Slowest relaxation of a stirred mixture of 3 species

N particles react by
A + B ⇌ B + C, k = 6 forward, 2 back
A + C ⇌ B + C, k = 3 forward, 3 back
A + C ⇌ 2C, k = 9 forward, 3 back
B + C ⇌ 2C, k = 9 forward, 3 back
at rates k·nn′/N, or k·n(n − 1)/N for like reactants. Bound the master equation's least nonzero decay rate Δ, over all compositions, as N → ∞.

All bounds are rounded outwards (lower ones down, upper ones up). The percentage width comes from the printed bounds.

Write dp/dt = −Hp/N. Detailed balance holds at A:B:C = 1:1:3, so H is similar to a sum of positive terms hᵢⱼ, one for each pair of particles. Two particles: H = [[6,0,−2,0], [0,12,−3,−6], [−6,−3,14,−6], [0,−9,−9,12]] on AB,AC,BC,CC; and H = 0 on any other pair. So a pair term has norm at most 21.779.

Upper bounds. The fractions obey a′ = −6ab − 12ac + 5bc + 3c², b′ = 3ac − 12bc + 3c², c′ = 6ab + 9ac + 7bc − 6c². Near an equilibrium, linear observables are eigenfunctions up to an error of order 1/√N, so each nonzero eigenvalue x of the linearized dynamics is at least Δ. Among the species present, its matrix is minus the Jacobian. For absent species it is instead minus the rate matrix of one such particle in that background, which counts as lost when a reaction leaves two of them. For example, by composition A:B:C,
1:0:0 has [[0,0,0], [0,6,0], [0,0,12]], x(x − 6)(x − 12) = 0, so Δ ≤ 6.
0:1:0 has [[6,0,−2], [0,0,0], [−6,0,14]], x(x² − 20x + 72) = 0, so Δ ≤ 10 − 2√7 ≤ 4.7085.
1:1:3 has [[42,−9,−11], [−9,36,−9], [−33,−27,20]]/5, x(x − 9)(5x − 53) = 0, so Δ ≤ 9.

Lower bounds. H² sums products of pair terms that coincide (≥ 0), share one particle (T) or are disjoint (R ≥ 0). If T + tR ≥ κH for n particles and some fixed t, averaging over the n-subsets of N particles gives T + tR(n − 3)/(N − 3) ≥ κH(N − 2)/(n − 2). For large N the left side is at most H², so Δ ≥ κ/(n − 2). For n = 3, κ is the least generalized eigenvalue away from the zero mode. On the class of connected states on which H acts:
AAB,AAC,ABB,ABC,ACC,BBC,BCC,CCC: H = [[12,0,0,−2,0,0,0,0], [0,24,0,−3,−6,0,0,0], [0,0,12,0,0,−4,0,0], [−12,−6,0,32,−6,−6,−10,0], [0,−18,0,−9,36,0,−6,−18], [0,0,−12,−3,0,28,−6,0], [0,0,0,−15,−6,−18,40,−18], [0,0,0,0,−18,0,−18,36]], T = [[72,0,0,−48,0,12,20,0], [0,288,0,−90,−216,18,66,108], [0,0,96,6,0,−80,12,0], [−288,−180,36,762,−186,−132,−442,252], [0,−648,0,−279,1152,162,6,−810], [36,18,−240,−66,54,416,−240,108], [180,198,108,−663,6,−720,1424,−846], [0,324,0,378,−810,324,−846,1188]], κ = 1.147
So Δ ≥ 1.14.

Lower bounds on Δ as n grows. Knabe's version uses only the n-particle gap ε and the pair term's norm, and the other columns are κ/(n − 2):
n | largest matrix | gap ε of H ≥ | Knabe (ε − 21.779)/(n − 2) | t = 0 | t = 1 | t = 100 | seconds
3 | 8 | 9.603 | none | 1.14 | 1.14 | 1.14 | 0.02
4 | 13 | 13.56 | none | 1.81 | 2.28 | 3.63 | 0.02
5 | 19 | 17.9 | none | 2.10 | 3.00 | 4.43 | 0.02
7 | 34 | 27.3 | 1.1042 | 2.38 | 3.89 | 4.687 | 0.02
10 | 64 | 41.65 | 2.48 | 2.58 | 4.34 | 4.7026 | 0.03
15 | 134 | 65.29 | 3.347 | 2.73 | 4.51 | 4.7051 | 0.09
25 | 349 | 112.4 | 3.94 | 2.84 | 4.60 | 4.7066 | 0.6

So 4.7066 ≤ Δ ≤ 4.7085, a width of 0.040% of the upper bound. A worst state (uncertified) at n = 25, t = 100 has mean composition 3:96:1%, against 0:100:0% for the best equilibrium above.